Chiral Rabi model with a Kerr term: third level of a sector

A doublet (σz = ±1, σ₊ = σ₋† = |↑⟩⟨↓|) couples to untruncated oscillators a and b. In units of a's quantum,
H = a†a + b†b + σz + 0.25a†²a² + 0.4(aσ₊ + a†σ₋) + 0.4(b†σ₊ + bσ₋).
Enclose the third-lowest eigenvalue E among the states that H connects to |0,0,↓⟩ (no quanta in a, none in b).

Bounds are rounded outwards (lower ones down, upper ones up). Gaps and percentage errors come from the printed numbers.

aσ₊ annihilates |0,0,↓⟩, and b†σ₊ and a†σ₋ alternately generate |0,0,↓⟩, |0,1,↑⟩, |1,1,↓⟩, |1,2,↑⟩, |2,2,↓⟩, …. In this chain d(n) = ⟨n|H|n⟩ and β(n) = ⟨n−1|H|n⟩², counting sites from 0.
|j,j,↓⟩: d(2j) = j + j − 1 + 0.25j(j−1) = 0.25j² + 1.75j − 1, β(2j) = 0.16j.
|j,j+1,↑⟩: d(2j+1) = j + (j+1) + 1 + 0.25j(j−1) = 0.25j² + 1.75j + 2, β(2j+1) = 0.16(j+1).
Thus d = −1, 2, 1, 4, 3.5, 6.5, 6.5, 9.5, … and β = 0, 0.16, 0.16, 0.32, 0.32, 0.48, 0.48, 0.64, ….

For any weight q > 0, a link can lower the energy by at most qψ(n)² + (β/q)ψ(n−1)², by a completed square. So H ≥ diag R, with R(n) = d(n) − q(n) − β(n+1)/q(n+1) and q(0) = 0. For the tail, q(2j) = 0.5j and q(2j+1) = 0.5(j+1) give
R(2j) = 0.25j² + 1.75j − 1 − 0.5j − 0.32 = 0.25j² + 1.25j − 1.32,
R(2j+1) = 0.25j² + 1.75j + 2 − 0.5(j+1) − 0.32 = 0.25j² + 1.25j + 1.18.
Beyond site 5, R(n) ≥ R(6) = 4.68 ≥ x = 2.166, so there the pivots of H − x, eliminated inwards by p(n) = d(n) − x − β(n+1)/p(n+1), are at least q(n). From q(6) = 1.5, rounding down:
p(5): 4.334 − 0.48/1.5 → 4.014
p(4): 1.334 − 0.48/4.014 → 1.214
p(3): 1.834 − 0.32/1.214 → 1.57
p(2): −1.166 − 0.32/1.57 → −1.37
p(1): −0.166 + 0.16/1.37 → −0.05
p(0): −3.166 + 0.16/0.05 → 0.034
With two negative pivots, Sylvester's law of inertia allows at most two levels below x, so E ≥ 2.166.

Cutting the chain after site 5 can only raise each level (Ritz). At x = 2.168, rounding up:
p(5): 4.332 → 4.332
p(4): 1.332 − 0.48/4.332 → 1.222
p(3): 1.832 − 0.32/1.222 → 1.571
p(2): −1.168 − 0.32/1.571 → −1.371
p(1): −0.168 + 0.16/1.371 → −0.051
p(0): −3.168 + 0.16/0.051 → −0.03
Three are negative, so E < 2.168.

Likewise, with more digits and enough sites to converge, for levels 1 to 4:
level | uncoupled | lower | upper
1 | −1 | −1.0539 | −1.0538
2 | 1 | 0.7752 | 0.7753
3 | 2 | 2.1672 | 2.1673
4 | 3.5 | 3.0642 | 3.0643
Levels 3 and 4 stay at least 0.896 apart.

Levels 2 to 4 have the mean spacing D ≈ 1.14. Each row is a separate certificate, whose pivots keep more digits than the worked ones.
last site kept | lower (pivots) | upper (chain cut there) | gap/D | time
2 | 2.158 | 2.186 | 0.025 | 3 ms
3 | 2.1666 | 2.1696 | 0.0026 | 3 ms
4 | 2.16667 | 2.16744 | 6.8e-4 | 3 ms
5 | 2.167207 | 2.167227 | 1.8e-5 | 3 ms
6 | 2.16721973 | 2.16722025 | 4.6e-7 | 3 ms
7 | 2.1672201077 | 2.1672201139 | 5.4e-9 | 4 ms

The uncertified eigenvector's largest weights are 89.7% on |0,1,↑⟩ and 7.6% on |1,1,↓⟩, with ⟨a†a⟩ ≈ 0.0907, ⟨b†b⟩ ≈ 0.998 and ⟨σz⟩ ≈ 0.814. Second-order perturbation theory about site 1 gives 2 + 0.16/3 + 0.16/1 ≈ 2.213, which is too high by 4.0% of D.